Stability against breakup of a biexciton with hole masses 10 and 1 and electron mass 1

Four point charges move in continuous three-dimensional space, with H = Σ pᵢ²/2mᵢ + Σᵢ<ⱼ qᵢqⱼ/rᵢⱼ and ħ = 1. Particles 1 to 4 have charges +1, +1, −1, −1 and masses 10, 1, 1, 1. E is the bottom of the spectrum, at zero total momentum, with identical particles symmetric in space. Labels such as 13 name groups of particles. Is there a bound state, and by how much?

All bounds are rounded outwards (lower ones down, upper ones up), with T and the required −V rounded up. Percentages come from the printed numbers and, except the first trial function's, are rounded down.

By the HVZ theorem the continuum starts at the lowest breakup into two fragments. A trial energy proves binding only against lower bounds on those. A fragment with no attraction counts as 0, and a pair with attraction −g/r and ν = 1/mᵢ + 1/mⱼ has −g²/(2ν). Triples are bounded below by a verified local energy (Barta) or by their pairs. Upper bounds come from Gaussians or from their own breakups. Rounded outwards:
13, 14: g = 1, ν = 1.1, energy [−0.45455, −0.45454]
23, 24: g = 1, ν = 2, energy −0.25
123, 124: [−0.45526, −0.45454], not shown to be below its pair 13
134: [−0.47997, −0.47748], at least 5.0% below its pair 13
234: [−0.26380, −0.26200], at least 4.8% below its pair 23

The breakups, up to symmetry, are:
fragments | their charges | energy
13 + 24 | 0, 0 | [−0.70455, −0.70454]
134 + 2 | −1, +1 | [−0.47997, −0.47748]
123 + 4 | +1, −1 | [−0.45526, −0.45454]
234 + 1 | −1, +1 | [−0.26380, −0.26200]
12 + 34 | +2, −2 | 0
The lowest is 13 + 24.

A first trial function is exp(−Σ aᵢⱼrᵢⱼ²), with a₁₃ = a₁₄ = 0.10, a₂₃ = a₂₄ = 0.029 and the rest zero. Its kinetic energy is (3/2)Σaν ≈ (3/2)(2 × 0.10 × 1.1 + 2 × 0.029 × 2) ≈ 0.504. Each ⟨1/r⟩ is √(8/(πΩ)), where Ω is the pair's resistance in a network of conductances aᵢⱼ: Ω₁₂ = 22.24, Ω₁₃ = Ω₁₄ = 8.876, Ω₂₃ = Ω₂₄ = 21.12, Ω₃₄ = 15.50. The potential energy is 0.3384 − 2 × 0.5356 − 2 × 0.3472 + 0.4053 ≈ −1.022. The total, about −0.518, is 26% short of −0.70455.

Sums of such Gaussians, symmetrized and with every aᵢⱼ locally optimized as a random search adds terms, under a growing cap on their widths, give in ball arithmetic the upper bounds U. Margins are relative, and rounded down.
Gaussians | U | margin below −0.70455 | seconds
1 | −0.606 | −14.0% | 0.03
3 | −0.692 | −1.79% | 0.09
8 | −0.722 | 2.47% | 0.3
20 | −0.73371 | 4.13% | 1.1
60 | −0.73585 | 4.44% | 2.4
200 | −0.73602 | 4.46% | 9.2

U first passes −0.70455 with eight Gaussians. The system is bound, by at least 0.0314. A separate splitting of H into triples gives E ≥ −0.8415, so the binding energy is at most 0.137.

In the last trial state (⟨1/r⟩ is rounded so as to raise the energy, and ⟨r⟩ is uncertified):
pairs | qᵢqⱼ | ⟨1/r⟩ | ⟨r⟩ | ⟨r⟩ of the pair alone
12 | +1 | 0.32158 | 3.99 | –
13, 14 | −1 | 0.65677 | 2.60 | 1.65
23, 24 | −1 | 0.40766 | 3.64 | 3.00
34 | +1 | 0.33526 | 3.96 | –
Its potential energy is thus V ≤ −1.4720, and its kinetic energy is found to be T ≤ 0.47272/m₁ + 0.13424/m₂ + 0.27726/m₃ + 0.27726/m₄. For other masses the same state, best dilated, gives E ≤ −V²/(4T). That proves binding if it's below each breakup whose fragments don't have opposite charges, since a 1/r tail binds any that do. For example:
change | T | E ≤ | those breakups ≥ | verdict
m₁ × 0.8 | 0.74785 | −0.7243 | −0.6945 (13 + 24) | bound
m₁ × 1.25 | 0.72658 | −0.7455 | −0.7130 (13 + 24) | bound
m₂ × 0.8 | 0.76960 | −0.7038 | −0.6768 (13 + 24) | bound
m₂ × 1.25 | 0.70919 | −0.7638 | −0.7324 (13 + 24) | bound
m₃ × 0.8 | 0.80535 | −0.6726 | −0.6768 (14 + 23) | undecided
m₃ × 1.25 | 0.68058 | −0.7959 | −0.8056 (13 + 24) | undecided
m₃ and m₄ × 0.8 | 0.87467 | −0.6193 | −0.5926 (13 + 24) | bound
m₃ and m₄ × 1.25 | 0.62513 | −0.8665 | −0.8334 (13 + 24) | bound
At the original masses it's enough that −V ≥ 1.4403 > √(4 × 0.73604 × 0.70455). The repulsions add up to at most 0.6569 and can only raise thresholds, so they could all be 4.8% stronger.

Suppose that only one level of the trial state's symmetry lay below ρ = −0.70455, which isn't proved. With the state's variance of 0.0111 and ρ − U ≥ 0.0314, Temple's inequality would give E ≥ −0.7360283 − 0.0111/0.0314 ≥ −1.090, no better than −0.8415. A further calculation, which weights the residual by the inverse kinetic energy (Lehmann and Goerisch), would give −0.736419. Without the hypothesis, this shows only that some level lies between that value and ρ.